Weighted clusters for the spin-1/2 XY model on the bilayer anisotropic triangular lattice, J = (0.6, 1, 0.3), Δ = 0

Spins 1/2 sit on the infinite bilayer anisotropic triangular lattice. Its 2D cell has two sites (A1, A2), and A1(0,1) is A1 shifted by (0,1) cells. Each cell's seven bonds form three symmetry classes:
class 1, J₁ = 0.6: A1–A1(0,1), A1–A1(1,−1), A2–A2(0,1), A2–A2(1,−1) (in a layer, making separate nets)
class 2, J₂ = 1: A1–A1(1,0), A2–A2(1,0) (in a layer, making chains)
class 3, J₃ = 0.3: A1–A2 (rungs, making dimers)
H = Σ J (SˣᵢSˣⱼ + SʸᵢSʸⱼ + Δ SᶻᵢSᶻⱼ) counts each bond once, with Δ = 0 and ħ = 1. Bound the ground-state energy per site, e.

Bounds are rounded outwards (lower ones down, upper ones up), and a tiny safety margin can shift even round values. Unless stated otherwise, gaps and percentages come from the printed numbers.

Let t₁, t₂, t₃ be the means of ⟨SˣSˣ + SʸSʸ⟩ over each class and z₁, z₂, z₃ those of ⟨SᶻSᶻ⟩ over each class. Then e = 1.2 t₁ + t₂ + 0.15 t₃. One bond splits by its total Sᶻ, with levels −0.3, 0.3, 0 in class 1; −0.5, 0.5, 0 in class 2; −0.15, 0.15, 0 in class 3. Term by term, e ≥ −2 × 0.3 − 0.5 − (1/2) × 0.15 = −1.1750.

Any state bounds e from above. These repeat a unit along the given cell vectors, perhaps with commuting or disjoint gates on top, so that interval arithmetic can evaluate them on the infinite lattice.
optimized unit | repeated by | e ≤
14 unentangled spins | (3,1) (1,−2) | −0.3294
14 spins with 49 commuting gates exp(−iθSᶻSᶻ), one a bond, in local axes | (3,1) (1,−2) | −0.3598
one 14-site cluster | (3,1) (1,−2) | −0.3543
one 14-site cluster joined by two 4-site and two 3-site gates | (3,1) (1,−2) | −0.3633

For Anderson's cluster bound, spread one cell's total couplings, 2.4 for t₁, 2 for t₂, 0.3 for t₃, 0 for z₁, 0 for z₂ and 0 for z₃, over the matching terms in a cluster, to make an operator W. Averaged over its symmetry copies, ⟨W⟩ = 2e in the ground state, so e ≥ λ/2 for its lowest eigenvalue λ. The weights can be tuned, and other terms added with weights that cancel over equivalent places, since neither changes that average. These are six of 50 clusters tried with tuned weights, each the best trade-off of bound and simplicity in its size range, except V, picked as a weaker contrast:
I, a triangle with three of its twelve neighbours: A1, A1(1,0), A1(0,1), A2(0,1), A1(1,1), A1(−1,1)
II, a triangle with five of its twelve neighbours: A1, A1(1,0), A1(0,1), A2(0,1), A1(1,1), A1(−1,1), A1(−1,0), A1(2,0)
III, A1 with its seven neighbours and two further sites: A1, A2, A1(1,0), A1(−1,0), A1(2,0), A1(−2,0), A1(0,1), A1(0,−1), A1(1,−1), A1(−1,1)
IV, a class-2 bond with its ten neighbours: A1, A1(1,0), A1(0,1), A1(1,−1), A2, A2(1,0), A1(−1,0), A1(2,0), A1(0,−1), A1(1,1), A1(−1,1), A1(2,−1)
V, a square with eight of its 16 neighbours: A1, A2, A2(1,0), A1(1,0), A1(0,1), A2(0,1), A1(1,−1), A2(1,−1), A1(−1,0), A2(−1,0), A1(2,0), A2(2,0)
VI, a class-2 bond with its ten neighbours and two further sites: A1, A1(1,0), A1(0,1), A1(1,−1), A2, A2(1,0), A1(−1,0), A1(2,0), A1(0,−1), A1(1,1), A1(−1,1), A1(2,−1), A1(−2,0), A1(3,0)

The table has certified lower bounds on e, with the number of free weights in brackets. The gap is from a row's best bound to the best trial state's energy, relative to that energy's magnitude, 0.3633.
cluster | sites | bonds by class | equal weights | tuned weights | added pair terms | added four-site terms | gap | seconds
I | 6 | 4+3+1 | −0.4690 | −0.4217 (4) | none free | −0.4217 (6) | 16% | 0.2
II | 8 | 6+5+1 | −0.4372 | −0.4109 (8) | −0.4095 (12) | −0.4052 (78) | 12% | 1
III | 10 | 8+6+1 | −0.5029 | −0.4003 (6) | −0.3959 (10) | not run | 9.0% | 1
IV | 12 | 12+8+2 | −0.4589 | −0.3924 (10) | −0.3896 (20) | not run | 7.2% | 3
V | 12 | 8+6+6 | −0.5549 | −0.4114 (6) | −0.4112 (8) | not run | 13% | 3
VI | 14 | 12+10+2 | −0.4608 | −0.3886 (12) | −0.3849 (32) | not run | 5.9% | 19
On VI, tuned weights close 74% of the gap from −0.4608 and added pair terms 3.8%. The 10 sites of III beat the 12 of V by 0.0153.

Number the sites of VI from 1 to 14. Each row's terms share its weight evenly.
for | terms | equal weight | mean in a ground state of that W | tuned weight
t₁ | 1–3, 1–4, 2–3, 2–4 | 0.8 | −0.039 | 1.03
t₁ | 1–9, 1–11, 2–10, 2–12 | 0.8 | −0.058 | 0.79
t₁ | 7–9, 7–11, 8–10, 8–12 | 0.8 | −0.246 | 0.58
t₂ | 1–2 | 0.2 | −0.330 | 0.75
t₂ | 1–7, 2–8 | 0.4 | −0.052 | 1.05
t₂ | 3–10, 3–11, 4–9, 4–12 | 0.8 | −0.309 | 0.19
t₂ | 5–6 | 0.2 | −0.392 | −0.02
t₂ | 7–13, 8–14 | 0.4 | −0.369 | 0.03
t₃ | 1–5, 2–6 | 0.3 | −0.287 | 0.3
z₁ | 1–3, 1–4, 2–3, 2–4 | 0 | −0.013 | 0.02
z₁ | 1–9, 1–11, 2–10, 2–12 | 0 | −0.023 | 0.05
z₁ | 7–9, 7–11, 8–10, 8–12 | 0 | −0.055 | −0.07
z₂ | 1–2 | 0 | −0.117 | 0.02
z₂ | 1–7, 2–8 | 0 | −0.009 | −0.19
z₂ | 3–10, 3–11, 4–9, 4–12 | 0 | −0.105 | −0.02
z₂ | 5–6 | 0 | −0.154 | 0.04
z₂ | 7–13, 8–14 | 0 | −0.124 | 0.15
z₃ | 1–5, 2–6 | 0 | −0.081 | 0
Equal weights let t₂ be −0.392 on 5–6 but −0.052 on the equivalent 1–7. Tuning gives these two terms the weights −0.020 and 0.53, and both means become −0.286 in a mixture of the tuned W's lowest states. For total Sᶻ = 0, 1, 2, 3, 4, W's lowest levels are −0.7772, −0.7729, −0.7629, −0.7429, −0.7102, and no other sector goes below the least of them. With these rounded weights, interval Cholesky factorization proves W ≥ −0.7773, so e ≥ −0.3887. The table's −0.3886 comes from a separate certificate, with the weights tuned to seven decimals.

That optimum still tells apart operators that the lattice makes equivalent. Added terms equalize the sets (a), (b) and (c) in turn, each the best of up to four tried, using four of the 20 further free weights.
set | added terms | mean just before its turn | weight
(a) | SˣSˣ + SʸSʸ on 5–8, 6–7 | −0.152 | 0.097
(a) | SˣSˣ + SʸSʸ on 5–13, 6–14 | −0.236 | −0.097
(b) | SˣSˣ + SʸSʸ on 3–5, 3–6, 4–5, 4–6 | 0.029 | −0.068
(b) | SˣSˣ + SʸSʸ on 5–9, 5–11, 6–10, 6–12 | 0.082 | 0.068
(c) | Sᶻ₁Sᶻ₁₀, Sᶻ₁Sᶻ₁₂, Sᶻ₂Sᶻ₉, Sᶻ₂Sᶻ₁₁ | 0.006 | 0.091
(c) | Sᶻ₃Sᶻ₈, Sᶻ₄Sᶻ₈, Sᶻ₃Sᶻ₇, Sᶻ₄Sᶻ₇ | 0.003 | −0.038
(c) | Sᶻ₁₀Sᶻ₁₄, Sᶻ₁₂Sᶻ₁₄, Sᶻ₉Sᶻ₁₃, Sᶻ₁₁Sᶻ₁₃ | −0.024 | −0.053
The 18 earlier weights are now 1.048, 0.788, 0.564, 0.697, 0.967, 0.18, 0, 0.156, 0.3, 0.051, 0.059, −0.11, −0.006, −0.054, −0.003, 0.024, 0.039, 0. With this rounding, W ≥ −0.7725, so e ≥ −0.3863, a gain of 0.0024. With unrounded weights, the three steps bring 54%, 30% and 16% of the gain. The table's −0.3849 comes from a separate certificate, with all 32 free weights tuned to seven decimals.

The best lower bound is the table's entry for VI with added pair terms, whose certificate isn't printed. So −0.3849 ≤ e ≤ −0.3633, which is 0.0339 to 0.0555 below the unentangled state's −0.3294. Diagonalizing 16 sites with periods (3,−2) (1,2) gives an uncertified −0.3675.
uncertified mean | optimum of cluster VI | best trial state | difference × coefficient in e
t₁ | −0.0585 | −0.0518 | 0.0080
t₂ | −0.2769 | −0.2662 | 0.0107
t₃ | −0.2515 | −0.2332 | 0.0027
z₁ | −0.0139 | −0.0066 | 0.0000
z₂ | −0.0802 | −0.0640 | 0.0000
z₃ | −0.0411 | −0.0165 | 0.0000
The last column adds up to 0.0214, which differs from cluster VI's gap of 0.0216 owing to rounding.

Retuning cluster IV, without added terms, at other values of Δ gives these bounds, beside some of its uncertified means:
Δ | e ≥ | z₁ | z₂ | z₃
−0.6 | −0.3526 | 0.25 | 0.25 | 0.25
−0.4 | −0.3538 | −0.01 | −0.07 | −0.02
−0.2 | −0.3717 | −0.01 | −0.08 | −0.02
0.2 | −0.4160 | −0.01 | −0.10 | −0.03
0.4 | −0.4428 | −0.02 | −0.11 | −0.04
0.8 | −0.5051 | −0.02 | −0.13 | −0.07
Used as a trial state at another Δ, the original ground state has energy e + (1.2 z₁ + z₂ + 0.15 z₃)(Δ), which can't be below that row's bound. Since e ≤ −0.3633, Δ = 0.8 gives 1.2 z₁ + z₂ + 0.15 z₃ ≥ (−0.5051 + 0.3633)/0.8 ≥ −0.178 and Δ = −0.4 gives 1.2 z₁ + z₂ + 0.15 z₃ ≤ (−0.3538 + 0.3633)/(−0.4) ≤ −0.023.